Ground-state bootstrap of a Fermi–Pasta–Ulam–Tsingou chain with fixed ends

On the whole of ℝ³, with ħ = 1, H = ½(p_x² + p_y² + p_z²) + V and
  V = −0.5[x² + (y − x)² + (z − y)² + z²] + [x³ + (y − x)³ + (z − y)³ − z³] + [x⁴ + (y − x)⁴ + (z − y)⁴ + z⁴].
Bound the ground energy E₀ on both sides.

Bounds, including derived ones, are rounded outwards (lower ones down, upper ones up). Widths, growth factors and percentages come from the printed numbers, and keep two significant digits.

Expanded, V = 2x⁴ − 4x³y + 6x²y² − 4xy³ + 2y⁴ − 4y³z + 6y²z² − 4yz³ + 2z⁴ + 3x²y − 3xy² + 3y²z − 3yz² − x² + xy − y² + yz − z². The ground state is invariant under (x, y, z) → (−z, −y, −x). The partial derivatives of V are
  V_x = 8x³ − 12x²y + 12xy² − 4y³ + 6xy − 3y² − 2x + y
  V_y = −4x³ + 12x²y − 12xy² + 8y³ − 12y²z + 12yz² − 4z³ + 3x² − 6xy + 6yz − 3z² + x − 2y + z
  V_z = −4y³ + 12y²z − 12yz² + 8z³ + 3y² − 6yz + y − 2z
Stationarity, ⟨[H, O]⟩ = 0, gives
  O = xp_x: ⟨p_x²⟩ = 8⟨x⁴⟩ − 12⟨x³y⟩ + 12⟨x²y²⟩ − 4⟨xy³⟩ + 6⟨x²y⟩ − 3⟨xy²⟩ − 2⟨x²⟩ + ⟨xy⟩
  O = yp_y: ⟨p_y²⟩ = −4⟨x³y⟩ + 12⟨x²y²⟩ − 12⟨xy³⟩ + 8⟨y⁴⟩ − 12⟨y³z⟩ + 12⟨y²z²⟩ − 4⟨yz³⟩ + 3⟨x²y⟩ − 6⟨xy²⟩ + 6⟨y²z⟩ − 3⟨yz²⟩ + ⟨xy⟩ − 2⟨y²⟩ + ⟨yz⟩
  O = p_x: 8⟨x³⟩ − 12⟨x²y⟩ + 12⟨xy²⟩ − 4⟨y³⟩ + 6⟨xy⟩ − 3⟨y²⟩ − 2⟨x⟩ + ⟨y⟩ = 0
  O = xp_y − yp_x: −4⟨x⁴⟩ + 4⟨x³y⟩ − 4⟨xy³⟩ − 12⟨xy²z⟩ + 12⟨xyz²⟩ − 4⟨xz³⟩ + 4⟨y⁴⟩ + 3⟨x³⟩ − 6⟨x²y⟩ − 6⟨xy²⟩ + 6⟨xyz⟩ − 3⟨xz²⟩ + 3⟨y³⟩ + ⟨x²⟩ + ⟨xz⟩ − ⟨y²⟩ = 0
  O = yp_z − zp_y: 4⟨x³z⟩ − 12⟨x²yz⟩ + 12⟨xy²z⟩ − 4⟨y⁴⟩ + 4⟨y³z⟩ − 4⟨yz³⟩ + 4⟨z⁴⟩ − 3⟨x²z⟩ + 6⟨xyz⟩ + 3⟨y³⟩ − 6⟨y²z⟩ − 6⟨yz²⟩ + 3⟨z³⟩ − ⟨xz⟩ + ⟨y²⟩ − ⟨z²⟩ = 0
So E₀ = ⟨ε⟩, with ε = 6x⁴ − 12x³y + 18x²y² − 12xy³ + 6y⁴ − 12y³z + 18y²z² − 12yz³ + 6z⁴ + 7.5x²y − 7.5xy² + 7.5y²z − 7.5yz² − 2x² + 2xy − 2y² + 2yz − 2z².

Every state has ⟨O†O⟩ ≥ 0, and the ground state also has ⟨O†[H, O]⟩ ≥ 0, as O cannot lower its energy. For O = ∂_x + W, with a polynomial W, these are ⟨P⟩ ≥ 0 and ⟨N⟩ ≥ 0, where
  P = xV_x + W² − W_x, N = ½V_xx − 2WV_x + 0.5|∇W|², and likewise in the other variables.

From below:
  O = ∂_x − 0.2 + 1.3x − 0.5y − 0.1z + 0.6x² + 0.8xy + 0.2xz − 0.4y² + 0.1yz − 0.2z²: P₁ = 8.36x⁴ − 11.04x³y + 0.24x³z + 12.16x²y² + 0.44x²yz − 0.2x²z² − 4.64xy³ − 0.28xyz² − 0.08xz³ + 0.16y⁴ − 0.08y³z + 0.17y²z² − 0.04yz³ + 0.04z⁴ + 1.56x³ + 7.48x²y + 0.4x²z − 4.84xy² − 0.1xyz − 0.56xz² + 0.4y³ − 0.02y²z + 0.18yz² + 0.04z³ − 0.55x² − 0.62xy − 0.34xz + 0.41y² + 0.06yz + 0.09z² − 1.72x − 0.6y − 0.16z − 1.26
  O = ∂_y − 0.5x + 1.5y − 0.5z + 0.9x² − 1.1xy + 1.1yz − 0.9z²: P₂ = 0.81x⁴ − 5.98x³y + 13.21x²y² + 1.98x²yz − 1.62x²z² − 12xy³ − 2.42xy²z + 1.98xyz² + 8y⁴ − 12y³z + 13.21y²z² − 5.98yz³ + 0.81z⁴ − 0.9x³ + 6.8x²y − 0.9x²z − 9.3xy² + 0.9xz² + 9.3y²z − 6.8yz² + 0.9z³ + 0.25x² − 0.5xy + 0.5xz + 0.25y² − 0.5yz + 0.25z² + 1.1x − 1.1z − 1.5
  O = ∂_z + 0.2 − 0.1x − 0.5y + 1.3z + 0.2x² − 0.1xy − 0.2xz + 0.4y² − 0.8yz − 0.6z²: P₃ = 0.04x⁴ − 0.04x³y − 0.08x³z + 0.17x²y² − 0.28x²yz − 0.2x²z² − 0.08xy³ + 0.44xyz² + 0.24xz³ + 0.16y⁴ − 4.64y³z + 12.16y²z² − 11.04yz³ + 8.36z⁴ − 0.04x³ − 0.18x²y + 0.56x²z + 0.02xy² + 0.1xyz − 0.4xz² − 0.4y³ + 4.84y²z − 7.48yz² − 1.56z³ + 0.09x² + 0.06xy − 0.34xz + 0.41y² − 0.62yz − 0.55z² + 0.16x + 0.6y + 1.72z − 1.26
  ε − 0.5P₁ − 0.5P₂ − 0.5P₃ = 1.395x⁴ − 3.47x³y − 0.08x³z + 5.23x²y² − 1.07x²yz + 1.01x²z² − 3.64xy³ + 1.21xy²z − 1.07xyz² − 0.08xz³ + 1.84y⁴ − 3.64y³z + 5.23y²z² − 3.47yz³ + 1.395z⁴ − 0.31x³ + 0.45x²y − 0.03x²z − 0.44xy² + 0.03xz² + 0.44y²z − 0.45yz² + 0.31z³ − 1.895x² + 2.53xy + 0.09xz − 2.535y² + 2.53yz − 1.895z² + 0.23x − 0.23z + 2.01
This is 0.88 plus a sum of squares, whose exact Gram matrix has size 9.
Hence E₀ ≥ 0.88.

From above:
  O = ∂_x + 4.1x: N₄ = −65.6x⁴ + 98.4x³y − 98.4x²y² + 32.8xy³ − 49.2x²y + 24.6xy² + 28.4x² − 20.2xy + 6y² + 3y + 7.405
  O = ∂_y + 4.5y: N₅ = 36x³y − 108x²y² + 108xy³ − 72y⁴ + 108y³z − 108y²z² + 36yz³ − 27x²y + 54xy² − 54y²z + 27yz² + 6x² − 21xy + 30y² − 21yz + 6z² − 3x + 3z + 9.125
  O = ∂_z + 4.1z: N₆ = 32.8y³z − 98.4y²z² + 98.4yz³ − 65.6z⁴ − 24.6y²z + 49.2yz² + 6y² − 20.2yz + 28.4z² − 3y + 7.405
  −ε − 0.11N₄ − 0.099N₅ − 0.11N₆ − 0.05V_x + 0.05V_z = 1.216x⁴ − 2.388x³y + 3.516x²y² − 2.3xy³ + 1.128y⁴ − 2.3y³z + 3.516y²z² − 2.388yz³ + 1.216z⁴ − 0.4x³ + 1.185x²y − 1.152xy² + 1.152y²z − 1.185yz² + 0.4z³ − 1.718x² + 2.001xy − 1.99y² + 2.001yz − 1.718z² + 0.397x − 0.397z − 2.532475
This is −4 plus a sum of squares, whose exact Gram matrix has size 9.
Hence E₀ ≤ 4.

Give weight 1 to x, y and z and weight 2 to each momentum. Both conditions, for all O up to a total weight, and stationarity, for products of two such O, form a semidefinite program in the moments. Its least and greatest ⟨H⟩ bound E₀, and its duals are checked exactly. The width between the bounds is relative to the zero-point energy, E₀ − min V ≈ 2.58.

constraints | free moments | lower | upper | width | seconds
⟨V⟩ with position moments only | 18 | −0.5626 | none | — | 0.02
weight 2, without ⟨O†[H, O]⟩ ≥ 0 | 16 | 1.03 | none | — | 0.03
weight 2 (13 operators) | 24 | 1.03 | 3.53 | 0.97 | 0.05
weight 3 (32 operators) | 68 | 2.032 | 2.25 | 0.084 | 0.3
weight 4 (71 operators) | 135 | 2.05568 | 2.0610 | 0.0021 | 4
weight 5 (140 operators) | 274 | 2.0559759 | 2.056001 | 9.7×10⁻⁶ | 56

Trial states give E₀ ≤ 2.36 (Hartree product) and E₀ ≤ 2.0559775 (24 oscillator states a variable). The bootstrap's upper bound passes the first at weight 3.

With constraints left out at weight 3, each bound's distance from the opposite end of the best interval, [2.0559759, 2.0559775], grows by the factor in brackets:

restriction | lower | upper
no O above weight 2 mixes three variables | 2.031 (×1.0) | 2.25 (×1.0)
⟨O†O⟩ only without momenta | −0.41 (×100) | 3.15 (×5.6)
⟨O†[H, O]⟩ ≥ 0 only to weight 2, stationarity kept | 1.03 (×43) | 3.53 (×7.6)
⟨O†O⟩ only to weight 2 | 1.03 (×43) | 3.47 (×7.3)
no O of weight 3 acts on y | 1.53 (×22) | 3.04 (×5.1)

The same constraints bound other means. The further columns are uncertified.

mean of | certified at weight 3 | a loose optimum at weight 2, without ⟨O†[H, O]⟩ ≥ 0 | Hartree product state
x | [0.018, 0.082] | 0.042 | 0.12
x² | [0.268, 0.316] | 0.43 | 0.23
y² | [0.285, 0.354] | 0.46 | 0.20
xy | [0.087, 0.136] | 0.16 | 0 within 10⁻⁴
xz | [0.023, 0.073] | 0.077 | −0.013
x⁴ | [0.210, 0.264] | 0.19 | 0.14
p_x² | [1.06, 1.19] | 0.68 | 1.17

O = 0.87x + y + 0.87z − 0.15x² − 0.06xy + 0.06yz + 0.15z² − 0.09x³ − 0.09z³ has zero mean, ⟨O[H, O]⟩ ≤ 1.157 and ⟨O²⟩ ≥ 0.976, so E₁ − E₀ ≤ 1.186 (diagonalization gives 1.051). The variance of y is at least 0.285, so the dipole sum rule makes its polarizability at least 4 × 0.285² ≥ 0.324. A Gaussian with variances 0.21, 0.19 and 0.21, centred at (0.11, 0, −0.11), gives E₀ ≤ 2.403, above the best upper bound by 13% of the zero-point energy.